Density-matrix bounds for ClSiS as the Si–S bond stretches, (5e, 5o)

The model geometry is Cs, with these bond lengths in Å: Si–S 1.96; Si–Cl 2.07. Angle: Cl–Si–S 125°. From there Si–S is set to r = 1.7, 1.96, 2.4, 2.8, 3.3 and 3.9 Å, the pieces moving rigidly. At each point H is the Coulomb Hamiltonian of 5 electrons in the 5 natural orbitals of a ²A′ CASSCF/cc-pVDZ solution, with 21 inner orbitals (17 a′, 4 a″) kept full. This finite model is defined by its integrals in double precision, and its lower bounds say nothing about the continuum.

Orbitals at 1.96 Å (Cs labels; main atomic weights):
1 (a′): σ(Si–S); S 3p 58%, Si 3s 24%
2 (a″): π(Si–S); S 3p 75%, Si 3p 24%
3 (a′): mixed; Si 3p 38%, Si 3s 30%, S 3p 22%
4 (a″): π*(Si–S); Si 3p 64%, S 3p 24%
5 (a′): σ*(Si–S); Si 3p 35%, S 3p 18%, non-valence 35%

E(r) is H's lowest doublet eigenvalue, in millihartree (mEh) from −1145.993 hartree. The correlation energy will mean its depth below Φ, the high-spin determinant of these orbitals with most weight in that state. How do the lower bounds hold up along this path, and what do they prove about its shape?

Energy bounds are rounded outwards (lower ones down, upper ones up). The gaps and percentages that follow come from the printed numbers, and are rounded up where marked ≤.

⟨H⟩ is linear in the one- and two-electron density matrices (the moments), so its minimum under conditions that every state obeys is a lower bound, here certified in interval arithmetic. The minimizing moments are called the optimum. With annihilators a, occupations n = a†a and their total N, ⟨B†B⟩ ≥ 0 for any linear combination B of monomials aa (D), a†a† (Q) or a†a (G). For aaa (T1) or a†aa (T2), the three-electron terms cancel in ⟨B†B + BB†⟩ ≥ 0. With S_z = S = 1/2, the sum rules are ⟨X(N↑ − 3)⟩ = ⟨X(N↓ − 2)⟩ = ⟨XS₊⟩ = 0 for X = 1 or a†a.

Full CI gives the trial state Ψ (²A′), which is numerically exact, so the gaps below are the lower bounds' own slack.
r | natural occupations | weight of Φ | correlation energy | E ≤
1.7 Å | 1.97 1.97 1.00 0.03 0.02 | 0.97 | 33.1 | 15.954
1.96 Å | 1.96 1.95 1.01 0.06 0.02 | 0.95 | 41.7 | −42.152
2.4 Å | 1.98 1.90 1.01 0.08 0.02 | 0.94 | 31.7 | −1.519
2.8 Å | 2.00 1.91 1.00 0.07 0.03 | 0.95 | 29.3 | 33.901
3.3 Å | 2.00 1.90 1.00 0.06 0.04 | 0.95 | 29.3 | 75.910
3.9 Å | 2.00 1.90 1.00 0.06 0.04 | 0.95 | 29.2 | 116.358

Lower bounds, with each gap as a share of the correlation energy:
r | DQ | DQG | DQG+T1 | DQG+T1+T2
1.7 Å | −52.4 (207%) | 14.514 (4.4%) | 15.680 (0.83%) | 15.948 (0.018%)
1.96 Å | −122.9 (194%) | −44.64 (6.0%) | −42.747 (1.4%) | −42.173 (0.050%)
2.4 Å | −81.7 (253%) | −3.62 (6.6%) | −1.907 (1.2%) | −1.542 (0.073%)
2.8 Å | −36.4 (240%) | 33.066 (2.8%) | 33.809 (0.31%) | 33.898 (0.010%)
3.3 Å | 52.1 (81%) | 75.698 (0.72%) | 75.902 (0.027%) | 75.909 (≤ 0.0035%)
3.9 Å | 109.60 (23%) | 116.280 (0.27%) | 116.356 (≤ 0.0069%) | 116.357 (≤ 0.0035%)
mean seconds | 0.04 | 0.08 | 0.1 | 0.6

Next is the DQG optimum, uncertified. An eigenvalue is the least value of a condition's mean square over B with coefficients of norm 1 (– if above −10⁻⁵).
r | DQG gap | largest difference from Ψ's occupations | T1 eigenvalue | T2 eigenvalue | gap closed by T1
1.7 Å | 1.440 | 0.0033 | −0.0025 | −0.0040 | 81%
1.96 Å | 2.488 | 0.0085 | −0.0037 | −0.0057 | 76%
2.4 Å | 2.101 | 0.028 | −0.0096 | −0.016 | 82%
2.8 Å | 0.835 | 0.010 | −0.0032 | −0.0056 | 89%
3.3 Å | 0.212 | 0.0017 | −0.0010 | −0.0015 | 96%
3.9 Å | 0.078 | 0.0004 | −0.00050 | −0.00054 | 97%

At 1.96 Å, where the DQG gap is largest in mEh, Ψ has the leading weights |22100⟩ 0.950, |20120⟩ 0.014, |11210⟩ 0.011 (digits are occupations of that point's natural orbitals, in order). The DQG optimum violates T1, for example on orbitals 1 [σ(Si–S)], 2 [π(Si–S)] and 4 [π*(Si–S)]. Take B₁ = a₄↓a₁↓a₁↑ and B₂ = a₄↓a₂↓a₂↑ (braces are anticommutators).
rounded mean of | Ψ | DQG
{B₁†, B₁} = n₁↑n₁↓n₄↓ + (1−n₁↑)(1−n₁↓)(1−n₄↓) = 1 − n₁↑ − n₁↓ − n₄↓ + n₁↑n₁↓ + n₁↑n₄↓ + n₁↓n₄↓ | 0.0196 | 0.0213
{B₂†, B₂} = n₂↑n₂↓n₄↓ + (1−n₂↑)(1−n₂↓)(1−n₄↓) | 0.0038 | 0.0018
{B₁†, B₂} = [n₄↓ + (1−n₄↓)]a†₁↑a†₁↓a₂↓a₂↑ = a†₁↑a†₁↓a₂↓a₂↑ | 0.0072 | 0.0090
In the last column the cross term's size exceeds the Cauchy–Schwarz limit √(0.0213×0.0018) = 0.0062. For B = B₁ − 2B₂, ⟨B†B + BB†⟩ = 0.0213 + 4×0.0018 − 4×0.0090 = −0.0075, against 0.0060 in Ψ. Alone, this 2×2 block gives E ≥ −44.58, closing 2.4% of the gap.

That optimum also violates T2, for example on orbitals 2 [π(Si–S)], 3 [mixed] and 4 [π*(Si–S)]. Take B₁ = a†₃↑a₄↓a₃↓ and B₂ = a†₄↑a₄↓a₂↓.
rounded mean of | Ψ | DQG
{B₁†, B₁} = (1−n₃↑)n₃↓n₄↓ + n₃↑(1−n₃↓)(1−n₄↓) = n₃↑ − n₃↑n₃↓ − n₃↑n₄↓ + n₃↓n₄↓ | 0.9587 | 0.9570
{B₂†, B₂} = n₂↓(1−n₄↑)n₄↓ + (1−n₂↓)n₄↑(1−n₄↓) | 0.0030 | 0.0008
{B₁†, B₂} = −[n₄↓ + (1−n₄↓)]a†₃↓a†₄↑a₃↑a₂↓ = −a†₃↓a†₄↑a₃↑a₂↓ | −0.0404 | −0.0466
In the last column the cross term's size exceeds the Cauchy–Schwarz limit √(0.9570×0.0008) = 0.0277. For B = B₁ + 14B₂, ⟨B†B + BB†⟩ = 0.9570 + 196×0.0008 − 28×0.0466 = −0.1910, against 0.4155 in Ψ. Alone, this 2×2 block gives E ≥ −44.62, closing 0.8% of the gap.

At 3.9 Å, Ψ has the leading weights |22100⟩ 0.952, |20120⟩ 0.027, |20102⟩ 0.020. The DQG optimum violates T1, for example on orbitals 1 [π(Si–Cl)] and 3 [S 3p]. For B = a₃↓a₃↑a₁↓, {B†, B} = n₁↓n₃↑n₃↓ + (1−n₁↓)(1−n₃↑)(1−n₃↓) = 1 − n₁↓ − n₃↑ − n₃↓ + n₁↓n₃↑ + n₁↓n₃↓ + n₃↑n₃↓ has the rounded mean 0.0000 in Ψ, but −0.0002 in that optimum. Alone, this inequality, the better of two tried, gives E ≥ 116.298, closing 23% of the gap.

One point's lower bound and another's upper bound enclose E(3.9 Å) − E(1.96 Å), which the trial energies put at 158.51.
conditions | at least | at most | width over that
DQG | 116.280 − (−42.152) = 158.432 | 116.358 − (−44.64) = 160.998 | 1.6%
DQG+T1 | 116.356 − (−42.152) = 158.508 | 116.358 − (−42.747) = 159.105 | 0.38%
DQG+T1+T2 | 116.357 − (−42.152) = 158.509 | 116.358 − (−42.173) = 158.531 | 0.014%
DQG proves that 1.96 Å is the lowest of these points in this orbital space, whereas DQ cannot rule out 1.7 Å or 2.4 Å.